A particle in a convex octagon

The vertices are A(3, 0), B(5, 0), C(6, 3), D(5, 4), E(2, 5), F(1, 4), G(0, 2) and H(1, 1). Bound the lowest eigenvalue λ of the continuum −∇² with hard walls.

Bounds are rounded outwards (lower ones down, upper ones up), and mean energies are rounded up. Gaps and errors come from the printed bounds.

Each side has a linear function d that vanishes on it, and a point's distance from it is d/|∇d|.

side | function | length | value at (3, 2) | length/distance
AB | d₁ = y | 2 | 2 | 1
BC | d₂ = y + 15 − 3x | √10 | 8 | 5/4
CD | d₃ = 9 − x − y | √2 | 4 | 1/2
DE | d₄ = 17 − x − 3y | √10 | 8 | 5/4
EF | d₅ = x + 3 − y | √2 | 4 | 1/2
FG | d₆ = 2x + 2 − y | √5 | 6 | 5/6
GH | d₇ = x + y − 2 | √2 | 3 | 2/3
HA | d₈ = x + 2y − 3 | √5 | 4 | 5/4

The area is S = 20.5, the perimeter P = 17.039, and the last column adds up to Q = 7.2500. As d₂ + 7d₄ + 10d₈ = 104, the inradius is R ≤ 104/(√10 + 7√10 + 10√5) ≤ 2.183. With j = 2.4048255… the first zero of J₀, the classical inequalities for convex regions give:

name | inequality | bound
Hersch | λ ≥ (π/2R)² | 0.5177
Makai | λ ≥ (πP/4S)² | 0.4261
Faber–Krahn | λ ≥ πj²/S | 0.8862
Pólya–Szegő | λ ≤ j²Q/2S | 1.023
Pólya | λ ≤ (πP/2S)² | 1.705

Next, |∇ψ|² = (1/10)(∂xψ + 3∂yψ)² + (1/10)(3∂xψ − ∂yψ)². The longest chords in these directions are (7/5)×(1, 3) (between A and (22/5, 21/5)) and (17/10)×(3, −1) (between G and (51/10, 3/10)). On a chord t×v, the squared derivative along v costs at least π²/t², so λ ≥ π²(5/98 + 10/289) ≥ 0.8450.

Barta's bound is the infimum of −∇²φ/φ for a positive φ. With φ = d₁^0.4 d₂^0.9 d₃^0.2 d₄^0.8 d₅^0.5 d₆^0.5 d₇^0.4 d₈^0.6 that ratio is

0.24/d₁² + 0.9/d₂² + 0.32/d₃² + 1.6/d₄² + 0.5/d₅² + 1.25/d₆² + 0.48/d₇² + 1.2/d₈² − 0.72/(d₁d₂) + 0.16/(d₁d₃) + 1.92/(d₁d₄) + 0.4/(d₁d₅) + 0.4/(d₁d₆) − 0.32/(d₁d₇) − 0.96/(d₁d₈) − 0.72/(d₂d₃) + 3.6/(d₂d₅) + 6.3/(d₂d₆) + 1.44/(d₂d₇) + 1.08/(d₂d₈) − 1.28/(d₃d₄) + 0.2/(d₃d₆) + 0.32/(d₃d₇) + 0.72/(d₃d₈) − 1.6/(d₄d₅) − 0.8/(d₄d₆) + 2.56/(d₄d₇) + 6.72/(d₄d₈) − 1.5/(d₅d₆) + 0.6/(d₅d₈) − 0.4/(d₆d₇) − 1.44/(d₇d₈).

Exact Bernstein coefficients on 25 triangles show it to be at least 0.75. At (3, 2.3), where d = (2.3, 8.3, 3.7, 7.1, 3.7, 5.7, 3.3, 4.6), it is 0.7520. This bound is below Faber–Krahn's.

Crouzeix–Raviart elements prove λ₂ ≥ 2.08, so Temple's bound is mean − variance/(2.08 − mean). The trial states are d₁d₂d₃d₄d₅d₆d₇d₈ times a polynomial. The mean energy and variance below belong to the polynomial that is best for Temple, and Rayleigh's upper bound has its own.

degree | terms | mean | variance | Temple | Rayleigh | gap/Rayleigh | time
0 | 1 | 1.107 | 0.787 | 0.298 | 1.107 | 73% | 8 ms
1 | 3 | 1.083 | 0.771 | 0.309 | 1.066 | 71% | 9 ms
2 | 6 | 1.0391 | 0.6892 | 0.3769 | 0.9832 | 62% | 10 ms
4 | 15 | 1.0416 | 0.5772 | 0.4857 | 0.9506 | 49% | 20 ms
6 | 28 | 1.0377 | 0.4949 | 0.5628 | 0.9401 | 40% | 30 ms
8 | 45 | 1.0314 | 0.4228 | 0.6281 | 0.9365 | 33% | 50 ms

Lehmann–Goerisch with 1216 quintic finite-element functions gives 0.9333712 ≤ λ ≤ 0.9333717. Measured from the latter, Temple's error at degree 8 is about 98 times Rayleigh's. At H, with 161.6°, ψ grows as r^1.11, but these polynomials as r².